Young-diagram inequalities for the SU(3) dimer–plaquette chain

For each n ∈ ℤ, the sites aₙ, bₙ, cₙ and dₙ have three states (colours), P swaps two sites, and

H = Σₙ [2 [P(aₙ, bₙ) + P(aₙ, cₙ) + P(bₙ, dₙ) + P(cₙ, dₙ)] + 4 P(bₙ, cₙ) + P(dₙ, aₙ₊₁)].

Bound the ground-state energy per cell, e, in exact rationals.

Bounds and percentage ranges are rounded outwards (lower ends down, upper ends up), but values after ≈ are rounded to the nearest. The gap and percentages come from the printed bounds.

Averaged over n, let x = ⟨P(aₙ, bₙ) + P(aₙ, cₙ) + P(bₙ, dₙ) + P(cₙ, dₙ)⟩/4, y = ⟨P(bₙ, cₙ)⟩ and z = ⟨P(dₙ, aₙ₊₁)⟩, so that e = 8x + 4y + z. A block here is two groups of sites, with one coupling inside each and one between them. The sum P(A) of all swaps in a group equals Σ(column − row) over the boxes of its Young diagram, which has at most three rows and is written by row lengths. The swaps across are P(A; B) = P(A ∪ B) − P(A) − P(B), and α⊗β → γ gives the diagrams of A, B and A ∪ B. A block's lowest level, averaged over its images under the lattice's symmetries, is a linear inequality on the means, and a linear program combines these.

Single bonds give x ≥ −1, y ≥ −1 and z ≥ −1, so e ≥ −8 − 4 − 1 = −13. Such blocks of three gain nothing in x, y and z alone.

Blocks of four sites:
- P(a₁, d₁; b₁, c₁) is least for [11]⊗[2] → [211], at −2 + 1 − 1 = −2, tied with [2]⊗[11] → [211] and [2]⊗[2] → [22], so x ≥ −1/2 (the last optimum had −1).
Then e = 8x + 4y + z ≥ −4 − 4 − 1 = −9. An optimal point is x = −1/2, y = −1, z = −1. Such blocks of five or six gain nothing in x, y and z alone.

Bring in the uncoupled p = ⟨P(bₙ, aₙ₊₁) + P(cₙ, aₙ₊₁) + P(dₙ, bₙ₊₁) + P(dₙ, cₙ₊₁)⟩/4, which must cancel in the end:
- P(b₁, c₁, d₁, a₂) is least in [211], at −1 − 2 + 1 = −2, so 2x + y + z + 2p ≥ −2.
- 2P(c₁, a₂; d₁) − P(c₁, a₂) is least for [11]⊗[1] → [111], at 2(−3 + 1) − (−1) = −3, tied with [2]⊗[1] → [21], so 2x + 2z − p ≥ −3.
Then e = (34/5)x + (1/5)(2x + y + z + 2p) + (2/5)(2x + 2z − p) + (19/5)y ≥ −17/5 − 2/5 − 6/5 − 19/5 = −44/5 = −8.8. An optimal point is x = −1/2, y = −1, z = −4/5, p = 2/5.

Bring in the uncoupled q = ⟨P(aₙ, dₙ)⟩, which must cancel in the end:
- 3P(b₁, c₁, d₁; a₁, a₂) + 5P(b₁, c₁, d₁) is least for [111]⊗[11] → [221], at 3(−2 + 3 + 1) + 5×(−3) = −9, tied with [111]⊗[2] → [311] and [21]⊗[2] → [221], so 16x + 5y + 3z + 6p + 3q ≥ −9.
- −2P(b₁, c₁; a₂) + P(b₁, c₁) is least for [11]⊗[1] → [21], at −2(0 + 1) + (−1) = −3, tied with [2]⊗[1] → [3], so y − 4p ≥ −3.
- P(a₁, d₁) is ±1, so q ≤ 1.
Then e = (8/3)x + (1/3)(16x + 5y + 3z + 6p + 3q) + (11/6)y + (1/2)(y − 4p) − q ≥ −4/3 − 3 − 11/6 − 3/2 − 1 = −26/3 ≈ −8.6667. An optimal point is x = −1/2, y = −1, z = −2/3, p = 1/2, q = 1.

All two-group blocks of up to six among seven consecutive sites (ordered a₁, b₁, c₁, d₁, a₂, …), with 11 unknowns, stay at −26/3. The uncoupled p and q were picked with hindsight, by trying subsets of the means in this program's certificate.

From above, take products of antisymmetrized blocks. A swap is −1 inside one, and between blocks its mean is the chance of equal colours. Periods of 1, 2 and 3 cells were searched.
- Single sites, repeated every two cells: give colour 1 to a₁, d₁, b₂, colour 2 to b₁, a₂, d₂ and colour 3 to c₁, c₂. Then x = 0, y = 0 and z = 0, so e ≤ 0.
- Pairs, repeated every two cells: antisymmetrize b₁c₁ in colours {1, 2} and b₂c₂ in colours {2, 3}; give colour 1 to a₂, d₂ and colour 3 to a₁, d₁. Then x = 0, y = −1 and z = 0, so e ≤ −4.
- Up to three sites, repeated every two cells: antisymmetrize a₁b₁c₁ in a singlet, d₁a₂ in colours {1, 2} and b₂c₂d₂ in a singlet. Then x = (−4×1 + 4×1/3)/8 = −1/3, y = −1 and z = (−1 + 1/3)/2 = −1/3, so e ≤ −7.

Numerically, weighted clusters of 9 sites certify e ≥ −8.294 (0.7 s for the best cluster tried), and a matrix-product state of bond dimension 32 certifies e ≤ −8.169 (5 s). The gap between the rational bounds −26/3 and −7 is 1.67, about 13% of the best upper bound's depth below the infinite-temperature energy of 13/3. By the numerical bounds, the rational lower bound's own error is 22 to 30% of that gap.

The matrix-product state has x = −0.488, y = −1.000, z = −0.265, p = 0.437 and q = 0.969 (uncertified). Its excess over −26/3, which includes its own error, is the sum of each inequality's slack times its multiplier:

inequality | slack | multiplier | product
x ≥ −1/2 | 0.012 | 8/3 | 0.032
16x + 5y + 3z + 6p + 3q ≥ −9 | 0.926 | 1/3 | 0.309
y ≥ −1 | 0.000 | 11/6 | 0.000
y − 4p ≥ −3 | 0.252 | 1/2 | 0.126
q ≤ 1 | 0.031 | 1 | 0.031

These products, from the rounded means, add up to 0.498.